Local-energy lower bounds in the S sector of charges −2, −1, +4 with masses 4, 1, 12

Particles 1, 2 and 3 have charges −2, −1, +4 and masses 4, 1, 12, and move in continuous space. With ħ = 1,
H = p₁²/8 + p₂²/2 + p₃²/24 − 8/r₁ − 4/r₂ + 2/r₁₂,
where r₁ and r₂ are measured from particle 3 and p₃ = −p₁ − p₂.
The S sector has L = 0 and even parity. Its continuum starts at E∞ = −96, the 1s energy of the pair (1, 3), whose reduced mass is 3. Bound the bottom E₁ of its spectrum from below without knowing any higher level, with gaps relative to the binding energy B = E∞ − E₁.

Bounds and the final range are rounded outwards (lower ends down, upper ends up). Gaps come from the printed numbers.

Barta's inequality. Take φ = exp(−S), which needn't be normalizable. Writing ψ = φf gives ⟨H⟩ = ∫ |φ|² Σᵢ|∇ᵢf|²/(2mᵢ) + ⟨Hφ/φ⟩, so E₁ is at least the infimum of the local energy Hφ/φ = V + Σᵢ(ΔᵢS − |∇ᵢS|²)/(2mᵢ). The poles of the potential V cancel if S's slope in each distance is exactly that pair's reduced mass times its attraction, here 3 × 8, (12/13) × 4 and −0.8 × 2. That gives S₀ = 24r₁ + (48/13)r₂ − 1.6r₁₂ and, with θᵢ the angle at particle i,
Hφ/φ = −6824/65 + 9.6 cos θ₁ + (384/65) cos θ₂ − (96/13) cos θ₃.
This is least on a straight line, since a stationary triangle would need all three cosines' coefficients to share a strict sign. With particle 1, 2 or 3 in the middle it is −7544/65, −7064/65 or −5336/65, so E₁ ≥ −7544/65. Dropping the repulsion and p₃² gives −136, which is worse. From above, 111 Hylleraas terms give E₁ ≤ −97.9155, which sets the scale B ≈ 1.916.

Cubic corrections. Take S = S₀ + P/(ℓ² + r₁² + r₂²) with ℓ = 0.1, where the cubic P leaves those slopes unchanged wherever two particles meet. Hφ/φ is concave in P, so the best P solves a convex problem. Its terms were dropped one at a time, always the one least missed on a sample of triangles. The table admits them in the reverse order, and gives the best bound so far:
term added | E₁ ≥ | gap/B
r₂(r₁² − r₁₂²) | −7544/65 | 9.5
r₂² | −113.5 | 8.1
r₁³ | −106.5 | 4.5
[r₁r₂(r₁ + r₂ − r₁₂) + r₁₂(r₁² + r₂²)/2] | −102.32 | 2.3
r₂³ | −101.15 | 1.7
r₁₂³ | −100.52 | 1.4
r₁(r₂² − r₁₂²) | −99.8 | 0.98
r₁² | −98.98 | 0.56
r₁₂² | −98.95 | 0.54
r₁₂(r₁² − r₂²) | −98.95 | 0.54
With all the terms, ℓ = 0.04 gives −99.41, ℓ = 0.4 gives −100.64 and ℓ = 0.8 gives −102.82.

Certificates. Clearing denominators turns Hφ/φ − E into a polynomial of degree 11, and its Bernstein coefficients are checked to be nonnegative on boxes of size and shape that cover all triangles, however large. With P's coefficients rounded, which can cost a little,
P = 0.0983r₂² − 2.72r₁³ − 1.46r₂(r₁² − r₁₂²) proves E₁ ≥ −106.5;
P = 0.046r₂² − 2.1r₁³ − 1.1r₂(r₁² − r₁₂²) + 0.48[r₁r₂(r₁ + r₂ − r₁₂) + r₁₂(r₁² + r₂²)/2] proves E₁ ≥ −102.42;
P = 0.26r₁² + 0.141r₂² − 2.6r₁³ − 1.33r₂³ − 0.459r₁₂³ − 0.635r₁(r₂² − r₁₂²) − 1.51r₂(r₁² − r₁₂²) + 1.09[r₁r₂(r₁ + r₂ − r₁₂) + r₁₂(r₁² + r₂²)/2] proves E₁ ≥ −99.03. On a few triangles, the local energy of S₀ compares as follows with that for the last P, whose three parts use the unrounded slopes:
r₁, r₂, r₁₂ | Hφ/φ for S₀ | S's three slopes | V | terms linear in S | quadratic term | Hφ/φ
0.03, 0.06, 0.06 | −99.3 | 24.4, 4.05, −1.00 | −300.0 | 322.4 | −105.8 | −83.4
0.03, 0.06, 0.09 | −82.1 | 24.5, 4.43, −0.974 | −311.1 | 339.0 | −91.7 | −63.8
0.03, 0.15, 0.12 | −116.1 | 24.1, 2.75, −0.194 | −276.7 | 284.9 | −107.1 | −98.9
0.03, 0.15, 0.18 | −82.1 | 24.0, 2.99, −0.0542 | −282.2 | 283.7 | −94.8 | −93.3
0.06, 0.03, 0.03 | −108.7 | 23.9, 3.91, −1.31 | −200.00 | 216.74 | −110.05 | −93.31
0.06, 0.3, 0.3 | −99.0 | 23.8, 2.12, 0.351 | −140.0 | 140.1 | −98.6 | −98.5
0.12, 0.15, 0.03 | −116.1 | 23.0, 3.15, −1.23 | −26.667 | 36.215 | −103.580 | −94.032
0.15, 0.06, 0.12 | −102.8 | 21.9, 4.06, −0.791 | −103.33 | 111.18 | −90.75 | −82.90

What holds the cubic bound down at ℓ = 0.1. The dual optimum (uncertified) is a distribution over the triangles where Hφ/φ is least. Each row merges nearby triangles and shows the heaviest:
weight | r₁, r₂, r₁₂
58% | infinitely large, as ≈ 0 : 1.00 : 1.00 (flat)
31% | 0.059, 0.199, 0.228
4% | 0.026, 0.146, 0.120 (flat)
4% | infinitely large, as 1.00 : 1.00 : ≈ 0 (flat)
3% | 0.0574, 0.0659, 0.0085 (flat)
< 1% | all others

Higher degrees. Take S = S₀ + P/(ℓ² + r₁² + r₂²)ⁿ, with P of degree 2n + 1 and ℓ from a coarse scan:
n | coefficients | ℓ | E₁ ≥ | gap/B | seconds
1 | 10 | 0.1 | −98.95 | 0.54 | 1
2 | 40 | 0.1 | −98.0097 | 0.049 | 7
3 | 98 | 0.1 | −97.9343 | 0.0098 | 50
So −97.9343 ≤ E₁ ≤ −97.9155. The binding energy lies between 1.9155 and 1.9343.